Lattice gas on a chain with the infinite-range repulsion 1296/r⁴, altered at short range

Each site of an infinite chain holds at most one classical particle, and every pair at distance r costs V(r) = 1296/r⁴, except that V(3) = 5 and V(4) = 16. Bound the least energy per site, E₀, over all configurations of density θ = 2/7, 3/8, 6/11 or 7/10.

Bounds, including those on the terms of a sum, are rounded outwards (lower ones down, upper ones up) after allowing for numerical error, so even a round value can move by one in the last place. Gaps come from the printed bounds.

Number the particles along the chain. The distance from one to its k-th successor is an integer with mean k/θ. If a potential U is convex, Jensen's inequality says that it costs least when that distance takes only the two nearest integers. Summing over k gives Hubbard's lower bound.

Here V = 1296, 81, 5, 16, 2.0736, 1, … is not convex, as its second difference is −24.9264 at r = 4. The greatest convex U below V differs from it in U(4) = 3.5368.

Another bound treats distances below R exactly, by a linear program over the frequencies of R-site windows. The positive tail can be dropped, or kept as a convex potential by extending it linearly inwards. For R = 5 the extension is 6.368, 5.2944, 4.2208 and 3.1472 at r = 1, 2, 3 and 4, which leaves 1289.632, 75.7056, 0.7792 and 12.8528 for the windows. Hubbard's bound on the convex part is then added to theirs.

At θ = 2/7, k = 1 to 2 cost at least (U(3) + U(4))/2 = 4.2684 and U(7) ≥ 0.53977 per particle. Each further 2 in k adds 7 to the distances, and all those terms add at least 0.17377. The sum, times θ, gives E₀ ≥ 1.4234. The most even pattern, 1001000 repeated, has E ≤ 3.2039. Repeating 10010010010000 does better, with E ≤ 1.4593. So Hubbard's bound leaves a gap of 2.5% of that energy. The table gives the lower bounds from windows, with their gaps.

R | tail dropped | tail kept
5 | 1.0714 (27%) | 1.4234 (2.5%)
6 | 1.1904 (18%) | 1.4234 (2.5%)
8 | 1.3623 (6.6%) | 1.4572 (0.14%)
10 | 1.4217 (2.6%) | 1.4591 (0.014%)

So 1.4591 ≤ E₀ ≤ 1.4593.

At θ = 3/8, k = 1 to 3 cost at least (U(2) + 2U(3))/3 ≥ 30.333, (2U(5) + U(6))/3 ≥ 1.715 and U(8) ≥ 0.316 per particle. Each further 3 in k adds 8 to the distances, and all those terms add at least 0.194. The sum, times θ, gives E₀ ≥ 12.209. Particles at ⌊k/θ⌋ repeat 10100100 and have just these distances, at all of which U = V, so they are a ground state, and the same series, rounded up, gives E₀ ≤ 12.210.

At θ = 6/11, k = 1 to 6 cost at least (U(1) + 5U(2))/6 = 283.5, (U(3) + 2U(4))/3 ≥ 4.024, (U(5) + U(6))/2 ≥ 1.536, (2U(7) + U(8))/3 ≥ 0.465, (5U(9) + U(10))/6 ≥ 0.186 and U(11) ≥ 0.088 per particle. Each further 6 in k adds 11 to the distances, and all those terms add at least 0.138. The sum, times θ, gives E₀ ≥ 158.14. The most even pattern, 11010101010 repeated, has E ≤ 162.69. No period of up to 18 sites does better. So Hubbard's bound leaves a gap of 2.8%.

R | tail dropped | tail kept
5 | 161.36 (0.82%) | 162.68 (0.0061%)
6 | 161.92 (0.47%) | 162.68 (0.0061%)
8 | 162.39 (0.18%) | 162.68 (0.0061%)
10 | 162.53 (0.098%) | 162.68 (0.0061%)

So 162.68 ≤ E₀ ≤ 162.69, which meet to within rounding.

At θ = 7/10, k = 1 to 7 cost at least (4U(1) + 3U(2))/7 ≥ 775.2857, (U(2) + 6U(3))/7 ≥ 15.8571, (5U(4) + 2U(5))/7 ≥ 3.1187, (2U(5) + 5U(6))/7 ≥ 1.3067, (6U(7) + U(8))/7 ≥ 0.5078, (3U(8) + 4U(9))/7 ≥ 0.2484 and U(10) = 0.1296 per particle. Each further 7 in k adds 10 to the distances, and all those terms add at least 0.2462. The sum, times θ, gives E₀ ≥ 557.69. The most even pattern, 1110110110 repeated, has E ≤ 563.93. Domains that repeat 110 on 3/20 and 11110110110110110 on 17/20 of the chain do better, with E ≤ 562.71. So Hubbard's bound leaves a gap of 0.89%.

R | tail dropped | tail kept
5 | 560.45 (0.40%) | 562.67 (0.0071%)
6 | 561.36 (0.24%) | 562.67 (0.0071%)
8 | 562.19 (0.092%) | 562.69 (0.0036%)
10 | 562.46 (0.044%) | 562.70 (0.0018%)

So 562.70 ≤ E₀ ≤ 562.71, which meet to within rounding.

The linear programs took 0.5 s.